27 free fermions in a polyomino of 15 squares

· · A B C D
E F G H I ·
· J K L · ·
· M · · · ·
N O · · · ·

A to O are unit squares. Spinless fermions fill the lowest 27 levels λₙ of the continuum −∇² in their union, which has hard walls. Bound each level and the total energy. Which level is sin πx sin πy?

Bounds are rounded outwards (lower ones down, upper ones up). Gaps and percentages come from the printed bounds.

With area 15, the Li–Yau bound on the sum is 2π×27²/15 ≥ 305.3. Cutting the region into rectangles, and freeing each side that isn't entirely wall, lowers every level. A rectangle's levels are π² times the sum of (half-waves/length)² along x and y:

piece | size | hard on | levels/π²
ABGHKL | 2×3 | bottom, top | 0 + (1/3)² = 1/9; (1/2)² + (1/3)² = 13/36; 0 + (2/3)² = 4/9; (1/2)² + (2/3)² = 25/36; 0 + 1 = 1; 1 + (1/3)² = 10/9; (1/2)² + 1 = 5/4; 1 + (2/3)² = 13/9; 0 + (4/3)² = 16/9; 1 + 1 = 2; (1/2)² + (4/3)² = 73/36; too high: (3/2)² + (1/3)² = 85/36
CD | 2×1 | right, top | (1/4)² + (1/2)² = 5/16; (3/4)² + (1/2)² = 13/16; (5/4)² + (1/2)² = 29/16; (1/4)² + (3/2)² = 37/16; too high: (3/4)² + (3/2)² = 45/16
EF | 2×1 | left, top | (1/4)² + (1/2)² = 5/16; (3/4)² + (1/2)² = 13/16; (5/4)² + (1/2)² = 29/16; (1/4)² + (3/2)² = 37/16; too high: (3/4)² + (3/2)² = 45/16
I | 1×1 | right, bottom | (1/2)² + (1/2)² = 1/2; too high: (1/2)² + (3/2)² = 5/2
J | 1×1 | left | (1/2)² + 0 = 1/4; (1/2)² + 1 = 5/4; (3/2)² + 0 = 9/4; too high: (3/2)² + 1 = 13/4
M | 1×1 | left, right | 1 + 0 = 1; 1 + 1 = 2; too high: 2² + 0 = 4
NO | 2×1 | left, right, bottom | (1/2)² + (1/2)² = 1/2; 1 + (1/2)² = 5/4; too high: (1/2)² + (3/2)² = 5/2

Hard partitions raise every level:

piece | size | levels/π²
ABGHKL | 2×3 | (1/2)² + (1/3)² = 13/36; (1/2)² + (2/3)² = 25/36; 1 + (1/3)² = 10/9; (1/2)² + 1 = 5/4; 1 + (2/3)² = 13/9; 1 + 1 = 2; (1/2)² + (4/3)² = 73/36; (3/2)² + (1/3)² = 85/36; (3/2)² + (2/3)² = 97/36; 1 + (4/3)² = 25/9; (1/2)² + (5/3)² = 109/36; (3/2)² + 1 = 13/4; 1 + (5/3)² = 34/9; (3/2)² + (4/3)² = 145/36; too high: 2² + (1/3)² = 37/9
CI, JM | 1×2 | 1 + (1/2)² = 5/4; 1 + 1 = 2; 1 + (3/2)² = 13/4; too high: 2² + (1/2)² = 17/4
D | 1×1 | 1 + 1 = 2; too high: 1 + 2² = 5
EF, NO | 2×1 | (1/2)² + 1 = 5/4; 1 + 1 = 2; (3/2)² + 1 = 13/4; too high: (1/2)² + 2² = 17/4

Crouzeix–Raviart levels μₙ on triangles of diameter at most h give 1/λₙ ≤ 1/μₙ + (0.1893h)² (Liu). This proves λ₂₉ ≥ 32.5, which lets the Lehmann–Goerisch method turn 28 piecewise polynomial Ritz functions into lower bounds. Level by level, there are four lower bounds and two upper ones:

n | ≥ cut | ≥ enclosing 6×5 box | ≥ Liu | ≥ Lehmann | ≤ Ritz | ≤ partitioned
1 | 1.09 | 0.66 | 2.26 | 2.27933 | 2.27934 | 3.57
2 | 2.46 | 1.49 | 4.12 | 4.14339 | 4.14340 | 6.86
3 | 3.08 | 1.85 | 6.30 | 6.33593 | 6.33595 | 10.97
4 | 3.08 | 2.67 | 6.81 | 6.85378 | 6.85380 | 12.34
5 | 3.56 | 2.86 | 9.12 | 9.21275 | 9.21279 | 12.34
6 | 4.38 | 3.82 | 9.67 | 9.75344 | 9.75348 | 12.34
7 | 4.93 | 4.04 | 9.93 | 10.01879 | 10.01883 | 12.34
8 | 4.93 | 4.64 | 11.40 | 11.47732 | 11.47734 | 12.34
9 | 6.85 | 4.78 | 12.00 | 12.09192 | 12.09195 | 14.26
10 | 8.01 | 5.96 | 13.24 | 13.31689 | 13.31691 | 19.74
11 | 8.01 | 6.02 | 14.04 | 14.13494 | 14.13496 | 19.74
12 | 9.86 | 6.59 | 14.74 | 14.84178 | 14.84181 | 19.74
13 | 9.86 | 7.24 | 15.88 | 15.98490 | 15.98492 | 19.74
14 | 10.96 | 7.41 | 17.69 | 17.82318 | 17.82321 | 19.74
15 | 12.33 | 7.93 | 18.52 | 18.69493 | 18.69499 | 19.74
16 | 12.33 | 8.43 | 19.06 | 19.25085 | 19.25089 | 20.02
17 | 12.33 | 8.78 | 19.60 | 19.73920 | 19.73921 | 23.31
18 | 14.25 | 10.14 | 20.67 | 20.86278 | 20.86283 | 26.60
19 | 17.54 | 10.26 | 22.14 | 22.38467 | 22.38478 | 27.42
20 | 17.88 | 10.40 | 23.19 | 23.42542 | 23.42559 | 29.89
21 | 17.88 | 10.70 | 24.75 | 25.03877 | 25.03901 | 32.08
22 | 19.73 | 10.96 | 25.63 | 25.94259 | 25.94292 | 32.08
23 | 19.73 | 11.44 | 26.68 | 27.00597 | 27.00643 | 32.08
24 | 20.01 | 12.33 | 28.32 | 28.68641 | 28.68724 | 32.08
25 | 22.20 | 13.17 | 28.44 | 28.79766 | 28.79841 | 32.08
26 | 22.82 | 13.42 | 29.53 | 29.93415 | 29.93537 | 37.29
27 | 22.82 | 13.82 | 30.19 | 30.58180 | 30.58401 | 39.76

Below, bracketing sums the cut and partitioned columns, and the finer Liu row and the last row sum theirs. The other rows are separate runs. Rows with a polynomial degree use Lehmann–Goerisch and Ritz, on meshes that are plain or graded towards the re-entrant corners. Liu's totals are compared with the last upper bound.

method | size | total ≥ | total ≤ | gap/upper | time
bracketing | 7 and 6 pieces | 312 | 581 | 46% | –
Liu, h = 0.35 | 672 edges | 409.4 | – | 13% | 0.1 s
Liu, h = 0.088 | 11328 edges | 463.9 | – | 1.0% | 2.5 s
degree 2 | 193 functions | no bound, as Ritz value 28 is 34.13 | 491.0 | – | 10 ms
degree 3 | 469 functions | 456 | 471 | 3.2% | 50 ms
degree 3, graded | 1081 functions | 463.3 | 469.4 | 1.3% | 0.1 s
degree 5, graded | 4861 functions | 468.6135 | 468.6204 | 0.0015% | 0.7 s

The function sin πx sin πy vanishes on every grid line, so 2π² = 19.739… is an exact level. Only the enclosure of λ₁₇ contains it, so it is that level, and simple. It has 15 nodal domains, where Courant's theorem allows 17.